A Landau-level droplet of ten spin-polarized fermions at L = 60 with V₁ and V₃ repulsion: bounds from smaller clusters

Ten spin-polarized fermions in the plane are restricted to one Landau level, with orbitals of angular momentum 0, 1, 2, … and total angular momentum L = 60, which leaves 164 states. A pair of relative angular momentum m (odd) has the energy V_m = 1 at m = 1, 0.5 at m = 3 and 0 beyond. Bound the least interaction energy E.

Bounds are rounded outwards (lower ones down, upper ones up), the certificate's constant down, and the first term of each S(x) up. Gaps come from the printed numbers.

The energy is Σ V_m n_m, where n_m ≥ 0 is the mean number of pairs with that m, so conditions on the n_m bound it from below. The m of the 45 pairs sum to 10/2 times the part of L that isn't in the centre of mass, so Σ m n_m ≤ 10·60/2 = 300, a mean m ≤ 20/3. That allows n₅ = 45, so it gives only E ≥ 0.

The guiding-centre structure factor at wave number √x is a mean square. Averaged over directions, that says S(x) = 5 exp(x/2) + Σ n_m L_m(x) ≥ 0, with Laguerre's L_m. With the first term rounded up, that optimum has S(0.7) ≈ 7.1 + 45·(−0.573) ≈ −18.7. Imposing it at 19 points up to x = 5 gives 10.69, at n₁ ≈ 9.51, n₃ ≈ 2.37, n₅ ≈ 16.97, n₉ ≈ 7.00, n₁₁ ≈ 3.33 and n₁₇ ≈ 5.82 (rounded afterwards). The rounded certificate is V_m ≥ 0.8192 − 0.0628 m + 0.237 L_m(0.5) + 0.61 L_m(0.6) + 0.0135 L_m(4) + 0.0197 L_m(5) for m = 1, 3, …, 59, so E ≥ 45·0.8192 − 0.0628·300 − 0.237·6.43 − 0.61·6.75 − 0.0135·36.95 − 0.0197·60.92 ≥ 10.68. The unrounded certificate, which isn't printed, proves the stronger 10.69.

Clusters give another bound. Let e_k(M) be the least energy of k particles with angular momentum M. Any k of the ten have the same energy per pair as the whole, and a mean internal M ≤ 60(k − 1)/9, so the lower convex hull of e_k over all M ≤ 60 bounds that energy. Only M near the mean are listed, but the hull also takes in the others, bounded by diagonalization or by the hull for k − 1.
k = 3, mean M ≤ 40/3: for M = 9 to 18, e₃ ≥ 0.5828, 0.5828, 0.5828, 0.1504, 0.1504, 0.1504, 0, 0, 0, 0. The hull rests on M = 12 and 15, so E ≥ (45/3)·[(5/9)·0.1504 + (4/9)·0] ≥ 1.25.
k = 4, mean M ≤ 20: for M = 15 to 25, e₄ ≥ 1.6512, 1.3813, 1.3813, 0.9021, 0.9021, 0.8592, 0.8592, 0.3893, 0.3893, 0.3893, 0.3893. The hull rests on M = 18 and 22, so E ≥ (45/6)·[(1/2)·0.9021 + (1/2)·0.3893] ≥ 4.84.
k = 5, mean M ≤ 80/3: for M = 22 to 31, e₅ ≥ 2.7362, 2.3471, 2.3471, 2.0899, 1.9569, 1.8348, 1.5963, 1.5963, 1.3372, 1.3372. The hull rests on M = 23 and 28, so E ≥ (45/10)·[(4/15)·2.3471 + (11/15)·1.5963] ≥ 8.08.

From above, the best single configuration, in the orbitals 0, 2, 3, 4, 6, 7, 8, 9, 10, 11, has n₁, n₃, …, n₁₅ ≈ 10.05, 7.52, 7.21, 4.92, 4.17, 3.64, 2.79, 1.94 and, from all its unrounded n_m, E ≤ 13.82. Diagonalization gives 9.20, 7.44, 7.85, 5.56, 4.25, 3.35, 2.59, 1.90 and E ≤ 12.93.
bound | largest matrix | E ≥ | gap/12.93 | time
pairs | 1 | 0.00 | 100% | –
pairs and S(x) | 1 | 10.69 | 17% | 60 ms
k = 3 | 27 | 1.25 | 90% | 10 ms
k = 4 | 108 | 4.84 | 63% | 30 ms
k = 5 | 540 | 8.08 | 38% | 0.3 s

For L = 57 to 62, the best of these methods, rerun at each L, put E in [11.64, 14.14], [11.32, 13.74], [11.01, 13.29], [10.69, 12.93], [10.38, 12.69], [10.07, 12.65].